A one-dimensional cluster A₃B₃ with contact forces

The real line holds three bosons A of mass 1 and three bosons B of mass 3. H = Σpᵢ²/2mᵢ + Σgᵢⱼδ(xᵢ − xⱼ) over 15 pairs (ħ = 1), where g(AA) = 1, g(AB) = −4 and g(BB) = 2. Is A₃B₃ stable, and where is the bottom E of its spectrum?

Decimal bounds, including those on the margin of stability, are rounded outwards (lower ones down, upper ones up). Percentages come from the printed bounds.

A pair of reduced mass μ has the cusp exp(−κ|x|), with κ = −μg: κ(AA) = −1 × 1/2 = −1/2, κ(AB) = 4 × 3/4 = 3 and κ(BB) = −2 × 3/2 = −3. So AB is bound at −½ × 3 × 4 = −6.

Hall–Post: the internal kinetic energy is the sum of the pairs' relative ones with weights (mᵢ + mⱼ)/12, and each weight divides that pair's energy. Dropping the AA and BB repulsion leaves E ≥ −9 × 6/(1/3) = −162.

Barta: E is at least the least Hψ/ψ of any positive ψ. The product ψ of the 15 cusps cancels every δ, and decays in each gap at the rate a = Σκ of the pairs spanning it. With vᵢ = −∂ᵢ ln ψ/mᵢ, the ten orderings up to reflection have
ordering | a | v | Hψ/ψ = −Σ½mv² | probability, rounded to sum to 1
AAABBB | 8, 17, 27, 12, 3 | −8, −9, −10, 5, 3, 1 | −175 | 0.0051
AABABB | 8, 17, 8, 12, 3 | −8, −9, 3, −4, 3, 1 | −109 | 0.0172
AABBAB | 8, 17, 8, 5, 3 | −8, −9, 3, 1, 2, 1 | −91 | 0.0412
AABBBA | 8, 17, 8, 5, 8 | −8, −9, 3, 1, −1, 8 | −121 | 0.0154
ABAABB | 8, 5, 8, 12, 3 | −8, 1, −3, −4, 3, 1 | −61 | 0.0584
ABABAB | 8, 5, 8, 5, 3 | −8, 1, −3, 1, 2, 1 | −43 | 0.1402
ABABBA | 8, 5, 8, 5, 8 | −8, 1, −3, 1, −1, 8 | −73 | 0.0526
ABBAAB | 8, 5, 8, 5, 3 | −8, 1, −1, 3, 2, 1 | −43 | 0.1402
BAAABB | 3, 5, 8, 12, 3 | −1, −2, −3, −4, 3, 1 | −31 | 0.1558
BAABAB | 3, 5, 8, 5, 3 | −1, −2, −3, 1, 2, 1 | −13 | 0.3739
The least value, in AAABBB, proves E ≥ −175. The probabilities go as 1/Πa, and averaging with their unrounded values gives E ≤ −86743/2311 ≤ −37.5348.

The v need not be a gradient. Squaring ∂ᵢ + mᵢvᵢ proves E ≥ −max Σ½mv² whenever the separation speeds of two neighbours, before and after their exchange, add up to at least −2g: −2 for AA, 8 for AB and −4 for BB. The optimum rounds to this, with v reversed and negated in mirror images.
ordering | v | Σ½mv²
AAABBB | −4.05, −5.05, −6.05, 3.53, 1.53, 0 | 61.45645
AABABB | −5.87, −6.87, 0.08, −1.5, 3.34, 1.34 | 61.3883
AABBAB | −5.92, −6.92, 1.22, −0.78, 2.38, 3.05 | 61.39755
AABBBA | −5, −6, 2.57, 0.57, −1.43, 5.9 | 61.36705
ABAABB | −6.94, −2.22, −1.17, −2.17, 3.82, 1.82 | 61.3705
ABABAB | −7.53, −2.02, −2.16, 0.65, 2.66, 3.71 | 61.62155
ABABBA | −7.19, −1.38, −1.95, 2.05, 0.05, 7 | 61.4134
ABBAAB | −6.94, −0.51, −2.51, 2.68, 1.68, 3.87 | 61.38985
BAAABB | −4.13, −0.85, −1.85, −2.85, 3.99, 1.99 | 61.5394
BAABAB | −4.31, −1.82, −2.82, 1.18, 2.34, 3.91 | 61.2551
In AABBBA, for instance, AA has 2 × (−1) = −2, AB has 8.57 − 0.57 = 8 with ABABBA, BB has 2 × (−2) = −4 and BA has 7.33 + 0.67 = 8 with AABBAB. Hence E ≥ −61.62155.

For an upper bound, let the rate in a gap depend freely on the two groups that it separates: a = 7 for A–A₂B₃, 7.9 for B–A₃B₂, 14.5 for A₂–AB₃, 9.6 for AB–A₂B₂, 15.5 for B₂–A₃B, 22.6 for A₃–B₃ and 12.1 for A₂B–AB₂.
ordering | probability, rounded to sum to 1 | v | Σ½mv² | contacts Σga
AAABBB | 0.0304 | −7, −7.5, −8.1, 71/30, 38/15, 79/30 | 113.9 | 7 + 14.5 − 90.4 + 31 + 15.8 = −22.1
AABABB | 0.0568 | −7, −7.5, 0.8, −3.4, 38/15, 79/30 | 79.39 | 7 − 58 − 48.4 − 62 + 15.8 = −145.6
AABBAB | 0.0917 | −7, −7.5, 0.8, 5/6, 1.7, 79/30 | 66.47 | 7 − 58 + 24.2 − 38.4 − 31.6 = −96.8
AABBBA | 0.1034 | −7, −7.5, 0.8, 5/6, 13/15, 7 | 80.25 | 7 − 58 + 24.2 + 19.2 − 28 = −35.6
ABAABB | 0.0857 | −7, −13/15, −2.5, −3.4, 38/15, 79/30 | 54.56 | −28 − 38.4 + 12.1 − 62 + 15.8 = −100.5
ABABAB | 0.1385 | −7, −13/15, −2.5, 5/6, 1.7, 79/30 | 41.64 | −28 − 38.4 − 48.4 − 38.4 − 31.6 = −184.8
ABABBA | 0.1563 | −7, −13/15, −2.5, 5/6, 13/15, 7 | 55.42 | −28 − 38.4 − 48.4 + 19.2 − 28 = −123.6
ABBAAB | 0.1385 | −7, −13/15, −5/6, 2.5, 1.7, 79/30 | 41.64 | −28 + 19.2 − 48.4 + 9.6 − 31.6 = −79.2
BAAABB | 0.0760 | −79/30, −1.7, −2.5, −3.4, 38/15, 79/30 | 40.78 | −31.6 + 9.6 + 12.1 − 62 + 15.8 = −56.1
BAABAB | 0.1227 | −79/30, −1.7, −2.5, 5/6, 1.7, 79/30 | 27.86 | −31.6 + 9.6 − 48.4 − 38.4 − 31.6 = −140.4
The unrounded entries give E ≤ −53.7220, and sums of 3, 8 and 24 such functions, which lack in–out correlation between identical particles, give −54.3549, −54.7030 and −54.9174 (0.69 s).

Against E ≤ −54.9174, relative gaps are 195% for Hall–Post, 219% for Barta and 12% for the unrounded v, whose bound is −61.4167 (20 ms). Dropping the AA repulsion lowers that to −69.888. Dropping the BB repulsion lowers that to −78.905. Uncertified, the optimum's multipliers (and the trial state) give probability 0.164 (0.163) to ABABBA, 0.101 (0.137) to ABBAAB and 0.103 (0.137) to ABABAB, the trial state's three likeliest orderings, while ⟨δ⟩ is 2.60 (2.54) for AA, 3.92 (3.70) for AB and 1.76 (2.74) for BB.

The same bound on the fragments gives thresholds of at least −39.7655 for A + A₂B₃, at least −37.2579 for B + A₃B₂, at least −31.3421 for AB + A₂B₂, at least −23.9580 for A₂B + AB₂, at least −19.1615 for A₂ + AB₃, at least −14.6958 for B₂ + A₃B and 0 for A₃ + B₃. So A₃B₃ is stable, by at least 15.1519, or about 28% of |E|.